Moment hierarchy for the spin-1 Heisenberg model on the bilayer checkerboard lattice, J = (0.2, 0.8, −1)

Spins 1 sit on the infinite bilayer checkerboard lattice. Its 2D cell has four sites (A1 to A4), and A2(−1,0) is A2 shifted by (−1,0) cells. Each cell's 14 bonds form three symmetry classes:
class 1, J₁ = 0.2: A1–A2, A1–A2(−1,0), A1–A2(0,1), A1–A2(−1,1), A3–A4, A3–A4(1,0), A3–A4(0,−1), A3–A4(1,−1) (in a layer, making separate nets)
class 2, J₂ = 0.8: A1–A1(0,1), A2–A2(1,0), A3–A3(1,0), A4–A4(0,1) (in a layer, making chains)
class 3, J₃ = −1: A1–A4, A2–A3 (rungs, making dimers)
H = Σ J Sᵢ·Sⱼ counts each bond once, with ħ = 1. Bound the ground-state energy per site, e.

Bounds and proved ranges are rounded outwards (lower ends down, upper ends up), and a tiny safety margin can shift even round values. Gaps and percentages come from the printed numbers.

Let c₁, c₂, c₃ be the means of ⟨S·S⟩ over each class. Then e = 0.4 c₁ + 0.8 c₂ − 0.5 c₃. Adding angular momenta shows −c₃ ≥ −1 on a bond, 2c₂ ≥ −3 on a two-arm star (A1, A1(0,1), A1(0,−1)) and 4c₁ + 2c₂ ≥ −4 on a tetrahedron (A1, A2, A1(0,−1), A2(−1,0)). Multiplying by 0.5, 0.3 and 0.1 and summing gives e ≥ −1.8000.

Any state bounds e from above. These repeat a unit along the given cell vectors, perhaps with commuting or disjoint gates on top, so that interval arithmetic can evaluate them on the infinite lattice.
optimized unit | repeated by | e ≤
eight unentangled spins | (1,1) (1,−1) | −1.3 + 10⁻⁶
eight spins with 28 commuting gates exp(−iθSᶻSᶻ), one a bond, in local axes | (1,1) (1,−1) | −1.4407
two 8-site clusters | (2,−2) (1,1) | −1.4408
two 8-site clusters joined by four 3-site gates | (2,−2) (1,1) | −1.4831

The matrix ⟨P†Q⟩ over any list of operators is positive semidefinite in every state. A ground state averaged over symmetries keeps its energy, so entries can be equated under translations and 16 point operations, and many vanish or coincide by spin symmetries and time reversal. Optimizing over the remaining entries, or moments, is a semidefinite program, whose dual certificate is verified in interval arithmetic. The list is centred on A1, with 1 included, and reach is the sum of an operator's sites' distances from the centre, in bonds. For example, with A1, A2, A1(0,1) as sites 0 to 2, the matrix's real part, summed over components, includes
P \ Q | S₀ | S₁ | S₂ | iS₀×S₁ | iS₀×S₂
S₀ | 2 | c₁ | c₂ | −c₁ | −c₂
S₁ | c₁ | 2 | ⟨S₁·S₂⟩ | c₁ | 0
S₂ | c₂ | ⟨S₁·S₂⟩ | 2 | 0 | c₂
iS₀×S₁ | −c₁ | c₁ | 0 | 4 − c₁ − ⟨(S₀·S₁)²⟩ | 2⟨S₁·S₂⟩ − Re⟨(S₀·S₁)(S₀·S₂)⟩
iS₀×S₂ | −c₂ | 0 | c₂ | 2⟨S₁·S₂⟩ − Re⟨(S₀·S₁)(S₀·S₂)⟩ | 4 − c₂ − ⟨(S₀·S₂)²⟩

rung | operators added (how many) | moments | e ≥ | relative gap to −1.4831 | uncertified c₁, c₂, c₃ | seconds
1 | Sᵢ to reach 1 (8) | 9 | −2.6001 | 75% | 0.00, −2.00, 2.00 | <0.1
2 | Sᵢ to reach 2 (30) | 32 | −2.6001 | 75% | 0.00, −2.00, 2.00 | <0.1
3 | Sᵢ·Sⱼ on bonds to reach 4 (71) | 212 | −2.6001 | 75% | 0.00, −2.00, 2.00 | <0.1
4 | Sᵢ×Sⱼ on bonds to reach 3 (43) | 397 | −1.5979 | 7.7% | −0.02, −1.39, 0.95 | 0.2
5 | rank-2 SᵢSⱼ on bonds to reach 3 (43) | 397 | −1.5979 | 7.7% | −0.02, −1.39, 0.95 | 0.2
6 | products of spins two steps apart to reach 2 (111) | 1139 | −1.5705 | 5.9% | −0.03, −1.37, 0.93 | 0.8
7 | three-spin products to reach 2 (84) | 1289 | −1.5655 | 5.6% | −0.02, −1.36, 0.93 | 1
8 | Sᵢ to reach 5 (198); Sᵢ·Sⱼ on bonds to reach 6 (191); Sᵢ×Sⱼ on bonds to reach 4 (71); rank-2 SᵢSⱼ on bonds to reach 4 (71) | 4497 | −1.5398 | 3.8% | −0.03, −1.34, 0.92 | 29
Rank 2 is the symmetric traceless part of the tensor product, and pairs two steps apart get all three products. Three-spin products live on connected triples, as Sᵢ(Sⱼ·Sₖ) and Sᵢ·(Sⱼ×Sₖ). The levels of a bond require −c₃ ≥ −1, but rungs 1, 2 and 3 have −2.00, −2.00 and −2.00. Rung 4 has −0.95.

Starting from rung 7's −1.5655, each group of operators is either dropped or extended by one shell, and the extensions' gains were used to choose rung 8:
operators | e ≥ if dropped | next reach (how many) | moments | e ≥ if extended
Sᵢ | −1.5785 | 3 (70) | 1640 | −1.5487
Sᵢ·Sⱼ on bonds | −1.5700 | 5 (139) | 1714 | −1.5650
Sᵢ×Sⱼ on bonds | −1.6100 | 4 (71) | 1645 | −1.5654
rank-2 SᵢSⱼ on bonds | −1.5655 | 4 (71) | 1645 | −1.5655
products of spins two steps apart | −1.5736 | 3 (279) | 2561 | −1.5651
three-spin products | −1.5705 | 3 (212) | 2791 | −1.5635
Dropping Sᵢ×Sⱼ on bonds costs most, 0.0445 or 54% of that rung's gap. Of the extensions that were run, that of Sᵢ gains most, 0.0168 or 20% of that rung's gap.

Rung 8 raises the −1.8000 worked out above to −1.5398, with a separate certificate that isn't printed. So −1.5398 ≤ e ≤ −1.4831, which is 0.1831 to 0.2398 below the unentangled state's −1.3. Minimizing and maximizing a mean under rung 7 and e ≤ −1.4831 bounds it too.
symmetry-averaged mean | rung 8, uncertified | best trial state | proved range
c₁ | −0.025 | −0.003 | −0.152 to 0.073
c₂ | −1.335 | −1.283 | −1.431 to −1.176
c₃ | 0.922 | 0.912 | ≥ 0.666
S·S on A1–A1(1,0) (2 steps) | 0.002 | not run | −1.145 to 0.986
S·S on A1–A3 (2 steps) | −0.003 | not run | −0.138 to 0.101
S·S on A1–A4(1,0) (3 steps) | −0.002 | not run | ≥ −1.213
S·S on A1–A4(1,1) (3 steps) | −0.0004 | not run | not run
S·S on A1–A4(2,0) (4 steps) | 0.005 | not run | not run

At other values of the spin S, rung 7 and a state with commuting gates, its repeating unit and angles chosen afresh for each row, give these bounds, beside the rung's uncertified means, all divided by S²:
S | e/S² ≥ | e/S² ≤ | relative gap | c₁ | c₂ | c₃ | S·S on A1–A1(1,0)
1/2 | −1.8534 | −1.6179 | 15% | −0.04 | −1.76 | 0.86 | 0.005
3/2 | −1.4732 | −1.3905 | 5.9% | −0.02 | −1.24 | 0.96 | 0.01
2 | −1.4286 | −1.3667 | 4.5% | −0.01 | −1.17 | 0.97 | 0.01
5/2 | −1.4023 | −1.3528 | 3.7% | −0.01 | −1.14 | 0.98 | 0.01
3 | −1.3849 | −1.3437 | 3.1% | −0.01 | −1.11 | 0.98 | 0.01